Closed-walk bounds for the Γ-matrix Kitaev model on a partly bond-decorated lonsdaleite lattice, K = (3, 2)

Spins 3/2, each with five anticommuting Hermitian matrices Γ that square to 1, sit on the infinite lonsdaleite lattice with an extra site on each bond of one kind. Its 3D cell has ten sites (A1 to A4, B1 to B6), and B1(1,0,0) is B1 shifted by (1,0,0) cells. Each cell's 14 bonds form two symmetry classes:
class 1, K₁ = 3: A1–B1, A1–B2, A1–B3, A2–B1(1,0,0), A2–B2(0,−1,0), A2–B3, A3–B4, A3–B5(1,0,0), A3–B6(0,−1,0), A4–B4, A4–B5, A4–B6 (making sheets)
class 2, K₂ = 2: A1–A4(0,0,1), A2–A3 (original bonds, making dimers)
A site uses a different Γ for each of its bonds in H = Σ K ΓᵢΓⱼ. Bound the ground-state energy per site, e, without assuming a flux sector.

Bounds are rounded outwards (lower ones down, upper ones up). Gaps come from the printed bounds.

Kitaev's mapping turns H into free Majorana fermions with conserved bond signs uᵢⱼ = −uⱼᵢ = ±1. For the best signs, e = −⟨|ε|⟩/2, averaged over the eigenvalues ε of Mᵢⱼ = iKuᵢⱼ. Row sums show |ε| ≤ 11. The moments μₙ = ⟨εⁿ⟩ count closed walks, and odd loops cancel against their reverses. Let w₁, w₂, w₃ be the mean product of iu around these loops, from −1 (π flux) to 1:
w₁: A1–B1–A2(−1,0,0)–A3(−1,0,0)–B5–A4–B4–A3–A2–B3, six decagons a cell
w₂: A1–B2–A2(0,1,0)–B1(1,1,0)–A1(1,1,0)–B3(1,1,0)–A2(1,1,0)–B2(1,0,0)–A1(1,0,0)–B1(1,0,0)–A2–B3, two dodecagons a cell
w₃: A1–B1–A2(−1,0,0)–A3(−1,0,0)–B4(−1,0,0)–A4(−1,0,0)–B6(−1,0,0)–A3(−1,1,0)–B5(0,1,0)–A4(0,1,0)–B4(0,1,0)–A3(0,1,0)–A2(0,1,0)–B2, twelve 14-site loops a cell
With ΣK² = 31 at A1 and 18 at B1,
  μ₂ = 116/5
  μ₄ = 4784/5
  μ₆ = 226928/5
  μ₈ = 11558024/5
  μ₁₀ = 614516216/5 + 314928w₁
  μ₁₂ = 33629424248/5 + (336343104/5)w₁ + (12754584/5)w₂
  μ₁₄ = 1879123783688/5 + (44219985264/5)w₁ + (2767744728/5)w₂ + (357128352/5)w₃

Per cell, M maps the amplitudes of six B sites onto only four A sites, so 1/5 of the modes are zero in every sector. Leaving those out makes μ₀ = 4/5. Cauchy–Schwarz gives e ≥ −√(μ₀μ₂)/2 ≥ −2.1541. An even polynomial that touches t = |ε| from above at 4 and 7 uses more:
  116816 + 13605t² − 158t⁴ + t⁶ − 74536t = (t − 4)²(t − 7)²(149 + 22t + t²) ≥ 0.
Averaging gives 74536⟨|ε|⟩ ≤ 303300 for any flux. So e ≥ −75825/37268 > −2.0346.

For a trial sector, take u = 1 along each bond as listed, but −1 on A4–B6, A2–A3, A2(0,1,0)–B1(1,1,0) and A3(0,1,0)–B4(0,1,0), repeated by (1,2,0), (1,0,0) and (0,0,1). Then w₁ = 1, w₂ = −1 and w₃ = −1, and this sector has μ₄ = 4784/5 and μ₆ = 226928/5. Hölder's inequality gives e ≤ −√(μ₂³/μ₄)/2 ≤ −1.8063, and polynomials under |ε| of degree 8, 12, 16, 20 and 32 give −1.9483, −1.9887, −2.0007, −2.0076 and −2.0116. An uncertified band sum is −2.0120.

Any even polynomial above |ε| on [0, 11] bounds e from below once every loop is given its worst flux. A linear program picks one of each degree, and Sturm's theorem checks it. The last two columns describe the uncertified optimum, and like the gap they use the loop relations.
degree | loop types | e ≥ | with loop relations | relative gap to −2.0116 | touches at t | w₁, w₂, w₃
2 | 0 | −2.1541 | −2.1541 | 7.1% | 5.4 | –
4 | 0 | −2.1021 | −2.1021 | 4.5% | 5.0, 11.0 | –
6 | 0 | −2.0322 | −2.0322 | 1.0% | 3.5, 7.1 | –
8 | 0 | −2.0274 | −2.0274 | 0.79% | 3.3, 6.9, 11.0 | –
10 | 1 | −2.0179 | −2.0179 | 0.31% | 2.8, 5.8, 7.6 | 1
12 | 2 | −2.0169 | −2.0169 | 0.26% | 2.7, 5.6, 7.5, 11.0 | 1, −1
14 | 3 | −2.0145 | −2.0136 | 0.099% | 2.3, 4.4, 6.6, 7.8 | 1, −1, −1
16 | 6 | −2.0143 | −2.0133 | 0.085% | 2.2, 4.2, 6.5, 7.8, 11.0 | 1, −1, −1
18 | 11 | −2.0137 | −2.0125 | 0.045% | 2.0, 3.9, 6.0, 7.0, 7.9 | 1, −1, −1
20 | 23 | −2.0137 | −2.0125 | 0.045% | 2.0, 3.8, 5.9, 6.9, 7.9 | 1, −1, −1
Loops of types 1 and 2 merge into one of type 3, whose sign is their product. That relation requires w₁ − w₂ + w₃ ≤ 1. Without the relations, the optimum at degree 14 has w₁ = 1, w₂ = −1 and w₃ = 1, which makes the left side 3.

The best lower bound is the table's entry for degree 18 with loop relations, from a separate polynomial that isn't printed. So −2.0125 ≤ e ≤ −2.0116. At degree 20 with the loop relations, w₂ ≥ 0.08 would force e ≥ −2.0115, so over 46% of those dodecagons have π flux; and w₃ ≥ 0.58 would force e ≥ −2.0114, so over 21% of those 14-site rings have π flux.